Blume–Capel model on the two-sublattice bcc lattice, with J₁, h and D

The infinite two-sublattice bcc lattice consists of the integer points (x, y, z) with all three coordinates even (type A) or all odd (type B), with metric R² = x² + y² + z². Each site has a spin S = 0 or ±1, and H = Σ J SᵢSⱼ + Σ D Sᵢ² − Σ h Sᵢ, counting each pair once, with couplings labelled by symmetry class.

class | R² | example | pairs per site
1 | 3 | (0,0,0) to (1,1,1), A–B | 4

Bound the ground-state energy per site, E₀, for (J₁, h, D) = (−3, 1, 2), (2, 15, 2) and (1, 2, 1).

With spatial averages M = ⟨S⟩, Q = ⟨S²⟩ and C = ⟨SᵢSⱼ⟩, the energy per site is E = 4J₁C₁ − (1/2)hM_A − (1/2)hM_B + (1/2)DQ_A + (1/2)DQ_B. An inequality that holds in every state of a small cluster can be averaged over all the cluster's symmetry images. That makes it a linear constraint on these moments in any configuration, periodic or not. Below, a, b, c, … are the values on a cluster's sites, in order, and brackets give the classes of their pairs. Each step adds a constraint that the last optimum violates, and minimizes E again. The steps were picked from a wider search, with the final certificate known.

For (−3, 1, 2), E = −(1/2)M_A − (1/2)M_B + Q_A + Q_B − 12C₁. Term by term, E ≥ −13 at the moments (M_A, M_B, Q_A, Q_B, C₁) = (1, 1, 0, 0, 1).
On the site a (0,0,0) [type A], the integer N = a has ⟨N⟩ = M_A and ⟨N²⟩ = Q_A, so N(N−1) ≥ 0 gives L₁ = −M_A + Q_A ≥ 0. It was −1 at the last optimum; now linear programming gives E ≥ −25/2 at (0, 1, 0, 0, 1).
On (1,1,1) [type B], (a)(a−1) ≥ 0 gives L₂ = −M_B + Q_B ≥ 0. It was −1; now E ≥ −12 at (0, 0, 0, 0, 1).
On (0,0,0), (1,1,1) [types AB; in class 1], (a−b)(a−b−1) ≥ 0 gives L₃ = −M_A + M_B + Q_A + Q_B − 2C₁ ≥ 0. It was −2; now E ≥ −23/2 at (0, 1, 0, 1, 1).
On the sites of L₃, (a−b)(a−b+1) ≥ 0 gives L₄ = M_A − M_B + Q_A + Q_B − 2C₁ ≥ 0. It was −2; now E ≥ −11 at (1, 1, 1, 1, 1).
The certificate is E + 11 = (1/2)L₁ + (1/2)L₂ + (1/4)L₃ + (1/4)L₄ + 11(1 − C₁), in which no term is negative. From above, a search of periodic cells suggests S = +1 everywhere. Per cell SᵢSⱼ sums to 8 over 8 pairs, which matches the optimum, so E₀ = −11.
Relative to the ordering energy (a uniformly random configuration’s energy minus this one’s), 4/3 + 11 = 37/3, the gap went 16%, 12%, 8.1%, 4.1%, 0, and dropping one constraint reopens it to 4.1% (L₃) or 4.1% (L₄). Dropping just L₁ or L₂ costs nothing. For general couplings the multipliers are h/2 on L₁, h/2 on L₂, (D − h)/4 on L₃, (D − h)/4 on L₄ and h − 4J₁ − D on (1 − C₁). Varying h alone, the proof holds for 0 ≤ h ≤ 2.

For (2, 15, 2), E = −(15/2)M_A − (15/2)M_B + Q_A + Q_B + 8C₁. With L₁ to L₄, E ≥ −21 at (1, 1, 1, 1, −1).
On the sites of L₃, (a+b−1)(a+b−2) ≥ 0 gives L₅ = 2 − 3M_A − 3M_B + Q_A + Q_B + 2C₁ ≥ 0. It was −4; now E ≥ −11 at (1, −1/3, 1, 1, −1).
On the sites of L₃, (a+b)(a+b−1) ≥ 0 gives L₆ = −M_A − M_B + Q_A + Q_B + 2C₁ ≥ 0. It was −2/3; now E ≥ −19/2 at (1, 0, 1, 1, −1/2).
On the sites of L₃, −a − b + ab ≥ −1 in all 3² states, so L₇ = 1 − M_A − M_B + C₁ ≥ 0. It was −1/2; now E ≥ −13/2 at (1, 0, 1, 0, 0).
The certificate is E + 13/2 = (1/4)L₁ + (1/4)L₂ + (3/4)L₆ + (13/2)L₇. Take S = 0 on type A and S = +1 on type B. Per cell SᵢSⱼ sums to 0 over 8 pairs, and the moments are (0, 1, 0, 1, 0), so E₀ = −13/2.
Relative to the ordering energy, 4/3 + 13/2 = 47/6, the gap went 185%, 57%, 38%, 0, and dropping one constraint reopens it to 19% (L₆) or 38% (L₇). Dropping just L₁ or L₂ costs nothing.

For (1, 2, 1), E = −M_A − M_B + (1/2)Q_A + (1/2)Q_B + 4C₁. With L₁ to L₇, E ≥ −3 at (1, −1, 1, 1, −1).
The certificate is E + 3 = L₆ + (1/2)(1 − Q_A) + (1/2)(1 − Q_B) + 2(1 + C₁). Take S = +1 on type A and S = −1 on type B. Per cell SᵢSⱼ sums to −8 over 8 pairs, which matches the optimum, so E₀ = −3.
Relative to the ordering energy, 2/3 + 3 = 11/3, dropping one constraint reopens the gap to 27% (L₆). For general couplings the multipliers are h/2 on L₆, 0 on (1 − M_A), (h − D)/2 on (1 − Q_A), (h − D)/2 on (1 − Q_B) and 4J₁ − h on (1 + C₁). Varying h alone, the proof holds for 1 ≤ h ≤ 4.

The searches whose results were kept took 0.2 s.